A particle in a wavy disc with the harmonics 2 and 4

A hard wall follows (1.25ρ cos t, ρ sin t), with ρ = 1 + 0.2 cos 2t + 0.05 cos 4t. Bound the lowest eigenvalue λ of the continuum −∇² inside.

Bounds, including those on the sums u and v, are rounded outwards (lower ones down, upper ones up). Percentages come from the printed bounds.

The area is 1.2765625π, so Faber–Krahn gives λ ≥ 4.530. In polar coordinates, these two sums solve −∇²ψ = k²ψ exactly, for k = 2.3 and 2.35:

u = J₀(2.3r) + 0.78 J₂(2.3r) cos 2θ + 0.63 J₄(2.3r) cos 4θ − 3 J₆(2.3r) cos 6θ
v = J₀(2.35r) + 0.75 J₂(2.35r) cos 2θ + 0.55 J₄(2.35r) cos 4θ − 2.8 J₆(2.35r) cos 6θ

Along the part of the wall that symmetry doesn't repeat, with each term rounded to three decimals and left out if that gives zero:

t | r, θ | u on the wall | v on the wall
0° | 1.563, 0.0° | −0.391 + 0.348 + 0.138 − 0.087 = 0.008 | −0.398 + 0.325 + 0.127 − 0.091 = −0.037
7.5° | 1.541, 6.0° | −0.386 + 0.345 + 0.121 − 0.066 = 0.014 | −0.394 + 0.324 + 0.112 − 0.068 = −0.026
15° | 1.480, 12.1° | −0.365 + 0.334 + 0.079 − 0.020 = 0.028 | −0.377 + 0.316 + 0.073 − 0.021 = −0.009
22.5° | 1.389, 18.3° | −0.319 + 0.303 + 0.029 + 0.016 = 0.029 | −0.336 + 0.289 + 0.027 + 0.017 = −0.003
30° | 1.282, 24.8° | −0.242 + 0.245 − 0.013 + 0.027 = 0.017 | −0.264 + 0.236 − 0.012 + 0.028 = −0.012
37.5° | 1.173, 31.5° | −0.142 + 0.166 − 0.035 + 0.019 = 0.008 | −0.167 + 0.161 − 0.033 + 0.020 = −0.019
45° | 1.075, 38.7° | −0.035 + 0.076 − 0.041 + 0.007 = 0.007 | −0.062 + 0.074 − 0.038 + 0.008 = −0.018
52.5° | 0.995, 46.2° | 0.062 − 0.013 − 0.034 − 0.001 = 0.014 | 0.035 − 0.013 − 0.032 − 0.001 = −0.011
60° | 0.935, 54.2° | 0.139 − 0.095 − 0.022 − 0.004 = 0.018 | 0.113 − 0.093 − 0.021 − 0.005 = −0.006
67.5° | 0.893, 62.6° | 0.193 − 0.164 − 0.008 − 0.004 = 0.017 | 0.167 − 0.162 − 0.007 − 0.004 = −0.006
75° | 0.868, 71.5° | 0.226 − 0.219 + 0.006 − 0.001 = 0.012 | 0.201 − 0.216 + 0.005 − 0.001 = −0.011
82.5° | 0.854, 80.7° | 0.244 − 0.255 + 0.016 + 0.002 = 0.007 | 0.220 − 0.252 + 0.015 + 0.002 = −0.015
90° | 0.850, 90.0° | 0.250 − 0.267 + 0.020 + 0.003 = 0.006 | 0.225 − 0.264 + 0.019 + 0.003 = −0.017

A fine grid with a bound on the second derivative proves u ≥ 0.0054 and v ≤ −0.0028 on the whole wall. As v(0) = 1, a nodal domain of v lies inside, so λ ≤ 2.35² = 5.5225. If u were negative somewhere inside, that nodal domain would have the level 2.3², and so by Faber–Krahn an area of at least 1.093π. For r ≤ 0.45, |Jₘ(x)| ≤ (x/2)ᵐ/m! gives u ≥ J₀(1.035) − 0.107 > 0. The remaining area 1.0740625π is too small. So u is positive, and by Barta λ ≥ 2.3² = 5.29. Linear programs for the coefficients, which must leave a margin for the gaps in the grid, give:

highest order | lower | upper | gap/upper | time
0 | 2.36 | 8.01 | 71% | 0.2 s
2 | 5.04 | 5.72 | 12% | 0.3 s
4 | 5.24 | 5.58 | 6.1% | 0.4 s
8 | 5.393 | 5.427 | 0.63% | 0.5 s
14 | 5.4058 | 5.4136 | 0.14% | 0.8 s
22 | 5.4076 | 5.4117 | 0.076% | 0.9 s
34 | 5.4077 | 5.4117 | 0.074% | 1.5 s

The best lower bound, 5.4077, beats Faber–Krahn by 19%.